Three strictly correlated electrons in a dot of 13 squares

In the continuous plane, the density ρ is constant on unit squares, listed with their lowest corners: A (2,0) 0.2, B (3,0) 0.1, C (0,1) 0.4, D (1,1) 0.3, E (2,1) 0.2, F (3,1) 0.2, G (0,2) 0.2, H (1,2) 0.2, J (2,2) 0.2, K (3,2) 0.4, L (4,2) 0.2, M (2,3) 0.2, P (3,3) 0.2. Pairs at distance d repel with w = 1/d. V is the least mean repulsion of any plan, a joint distribution of the 3 positions with density ρ.

Bounds on V are rounded outwards (lower ones down, upper ones up). Gaps come from the printed numbers.

With ∫rρ = (7.1, 6.2) and ∫r²ρ = 36.80, the mean d² of a pair is at most (36.80 − 88.85/3) ≈ 7.18, which would need a fixed centre of mass. As w is falling and convex in d², V ≥ 1.119.

A plan on cell centres becomes a continuous one, with the same distances, when all particles slide together across their cells. This one gives V ≤ 1.299:
probability | cells | d² | repulsion, rounded
0.1 | AGK | 8, 5, 9 | 0.354 + 0.447 + 0.333 = 1.134
0.1 | AHK | 5, 5, 4 | 0.447 + 0.447 + 0.500 = 1.394
0.1 | BHK | 8, 4, 4 | 0.354 + 0.500 + 0.500 = 1.354
0.2 | CEP | 4, 13, 5 | 0.500 + 0.277 + 0.447 = 1.224
0.2 | CJL | 5, 17, 4 | 0.447 + 0.243 + 0.500 = 1.190
0.2 | DFM | 4, 5, 5 | 0.500 + 0.447 + 0.447 = 1.394
0.1 | DGK | 2, 5, 9 | 0.707 + 0.447 + 0.333 = 1.487

For a lower bound, take any plan and round each coordinate up or down at random, independently and without bias, to a mesh of spacing h. That adds a variance of h²/6 on average, so if w″ ≤ κ the repulsion rises by at most κh²/6 for each pair and axis, or κh² in all. Lowering 1/d to (3c² − d²)/(2c³) for d < c makes κ = 2/c³. Whatever the plan, each cell's weight goes equally to its corners, giving node occupations m. So for any potential u on the nodes, the rounded plan costs at least the mesh bound, Σmu + min(repulsion − Σu), minimized over all their configurations. For h = 1 and c = 2.5, with an optimal u rounded:
y = 0, x = 2, 3, 4: m = 0.05, 0.075, 0.025; u = 0.15, 0.131, 0.037
y = 1, x = 0, 1, 2, 3, 4: m = 0.1, 0.175, 0.175, 0.175, 0.075; u = 0.055, 0.22, 0.35, 0.323, 0.182
y = 2, x = 0, 1, 2, 3, 4, 5: m = 0.15, 0.275, 0.225, 0.25, 0.2, 0.05; u = 0.09, 0.304, 0.442, 0.414, 0.257, 0.034
y = 3, x = 0, 1, 2, 3, 4, 5: m = 0.05, 0.1, 0.15, 0.25, 0.2, 0.05; u = 0.055, 0.225, 0.371, 0.343, 0.202, 0
y = 4, x = 2, 3, 4: m = 0.05, 0.1, 0.05; u = 0.161, 0.151, 0.058
Rounded down, Σmu is 0.7799 and the minimum is 0.3480, with particles at (1, 1), (4, 2) and (2, 4).

Finer meshes, with upper bounds from sliding plans across cells of side h (the best of which stands for V in gap/V), give
h | nodes | c | mesh bound | κh², rounded up | V ≥ | V ≤ | gap/V | time
1 | 23 | 2.5 | 1.127 | 0.128 | 0.999 | 1.299 | 24% | 0.02 s
1/2 | 71 | 2.3 | 1.180 | 0.042 | 1.138 | 1.248 | 8.9% | 0.07 s
1/3 | 145 | 2.2 | 1.196 | 0.021 | 1.175 | 1.238 | 5.1% | 0.5 s
1/4 | 245 | 2.1 | 1.207 | 0.014 | 1.193 | 1.234 | 3.3% | 2 s
1/6 | 523 | 2.1 | 1.2093 | 0.0060 | 1.2033 | 1.2311 | 2.3% | 14 s

Averages over the finest plan (uncertified):
one electron in | the others' centre | nearest neighbour
A, around (2.5, 0.5) | (2.3, 2.6) | 2.2
B, around (3.5, 0.5) | (2.1, 2.4) | 2.4
C, around (0.5, 1.5) | (3.2, 2.3) | 2.3
D, around (1.5, 1.5) | (3.0, 2.5) | 2.1
E, around (2.5, 1.5) | (2.0, 2.6) | 2.1
F, around (3.5, 1.5) | (1.9, 2.5) | 2.1
G, around (0.5, 2.5) | (2.9, 1.9) | 2.3
H, around (1.5, 2.5) | (2.9, 1.6) | 2.1
J, around (2.5, 2.5) | (2.5, 1.7) | 2.1
K, around (3.5, 2.5) | (1.6, 1.8) | 2.1
L, around (4.5, 2.5) | (1.6, 1.9) | 2.3
M, around (2.5, 3.5) | (2.4, 1.6) | 2.1
P, around (3.5, 3.5) | (1.9, 1.6) | 2.2